Zero-point energy of ⁶⁴Zn¹⁹F from local energies

The ²Σ⁺ state of ⁶⁴Zn¹⁹F, not rotating and with electron spin ignored, is modelled in cm⁻¹ on the whole line by

H = −3.326 d²/dx² + V, V = 28620y² − 2000y³ + 3900y⁴, y = 1 − e⁻ˣ < 1.

Here x = 1.7(r − 1.779) for a bond length r in Å, and the reduced mass 14.646 u gives the kinetic coefficient K = 3.326. V was fitted to CCSD(T)/def2-TZVPP energies from 1.59 to 2.18 Å (rms error 3 cm⁻¹ about its unrounded minimum) and made to keep a single well outside that range; the rounded numbers define H.

Enclose the lowest eigenvalue E₀, and test the spectroscopic formulas for ⁶⁴Zn¹⁹F against it. All claims are about this model, not about experiment.

Bounds, including any figure marked "at least", are rounded outwards (lower ones down, upper ones up). Slacks and percentages come from the printed numbers.

Expanding, V = 28620(x² − 1.07x³ + 0.8244x⁴ + …). Perturbation theory then gives levels Y₀₀ + ωₑ(v + ½) − ωₑxₑ(v + ½)², with ωₑ = 2√(3.326·28620) = 617.05792, ωₑxₑ = 3.02525 and Dunham's constant Y₀₀ = 0.19546.

A Morse curve D(y − η)² has levels (2v + 1)√(KD)(1 − η) − K(v + ½)². With D = 28363 and η = 0, V minus that curve is about 257y² − 2000y³ + 3900y⁴, which is at least 0 (lowest at y = 0.000). So

E₀ ≥ √(3.326·28363) − 3.326/4 ≥ 306.30.

For A = d/dx + W(y), H = K A†A + U with U = V − KW² + K(1 − y)dW/dy, so E₀ ≥ min U. A linear W repeats the Morse comparison. A term wy² in W would cancel the −2000y³ at w ≈ −3.24, and keeps U bounded below for |w| < √(3900/3.326) = 34.2. Take

W = −0.5348 + 92.85y − 3.22y²,
U ≈ 307.868 + 0.07437y − 43.89y² − 11.2y³ + 3866y⁴.

U has minima 307.742 at y = −0.075 and 307.744 at y = 0.076, so E₀ ≥ 307.74. That removes 86% of the Morse bound's slack. It is still 0.23 under the best upper bound below, 307.9657301. In an uncertified grid solution the discarded K⟨A†A⟩ accounts for 0.00043 cm⁻¹, and the rest is the mean of U above the bound.

From above, take φ = exp(−92.45x − 93e⁻ˣ). Integrating by parts, 186⟨yⁿ⁺¹⟩ = (1.1 − n)⟨yⁿ⟩ + n⟨yⁿ⁻¹⟩, so ⟨y⟩ = 0.005914, ⟨y²⟩ = 0.0053795236, ⟨y³⟩ = 3.756×10⁻⁵ and ⟨y⁴⟩ = 8.6383×10⁻⁵. The kinetic energy is 3.326·92.45/2, and

E₀ ≤ ⟨H⟩ ≈ 153.74435 + 153.96197 − 0.07512 + 0.33689, at most 307.9681.

The local energy Hφ/φ ≈ 308.312 + 30.93y − 146.6y² − 2000y³ + 3900y⁴ has variance σ² = 4.6800. Also V ≥ 28400(y − 0.0003)² − 1, which puts E₁ above 913.2. Temple's inequality, E₀ ≥ ⟨H⟩ − σ²/(E₁ − ⟨H⟩), then lowers ⟨H⟩ by 4.6800/(913.2 − 307.9681) ≈ 0.00773, to E₀ ≥ 307.9603.

Now multiply φ by a polynomial F(y). Any positive ψ gives Barta's bound E₀ ≥ min Hψ/ψ, which is the factorization with W = −ψ′/ψ; a linear program chooses F for it. Temple's bound uses the F of lowest energy (Ritz's). Each slack is the distance below 307.9657301, relative to the anharmonic shift |E₀ − ωₑ/2| = 0.563.

degree ≤ | Barta | slack | Temple | slack | Ritz (upper) | time
0 | 268.62 | 6990% | 307.9603 | 0.96% | 307.9681 | 200 ms
2 | 305.55 | 429% | 307.9604 | 0.95% | 307.9681 | 300 ms
4 | 307.78 | 33% | 307.9657259 | 0.00075% | 307.9657310 | 500 ms
6 | 307.9642 | 0.27% | 307.9657300 | 1.8×10⁻⁵% | 307.9657301 | 700 ms
8 | 307.965635 | 0.017% | 307.9657300 | 1.8×10⁻⁵% | 307.9657301 | 1.1 s

Barta's certificate for degree ≤ 4 is F = 1 − 0.0153y + 0.07y² + 1.12y³ + 0.52y⁴. Its local energy dips to 774 at y = −1.475, 307.784 at y = −0.068 and 307.788 at y = 0.067, while φ has an rms width of 0.073 in y. Sturm's theorem shows that neither F nor (H − 307.78)(Fφ)/φ has a root with y ≤ 1.

Barta's bound passes Temple's for φ alone at degree 6. For ⁶⁴Zn¹⁹F the best enclosure is 307.9657300 ≤ E₀ ≤ 307.9657301 cm⁻¹. Hence ωₑ/2 = 308.529 is too high by at least 0.56, ωₑ/2 − ωₑxₑ/4 = 307.773 is too low by at least 0.19 and ωₑ/2 − ωₑxₑ/4 + Y₀₀ = 307.96811 is too high by at least 0.0023.

Gaps and ratios use the printed bounds unless stated. Intermediate decimals and uncertified values are each rounded from full precision. The final lower bound is the table's at degree 6, and the worked certificates are lower rungs.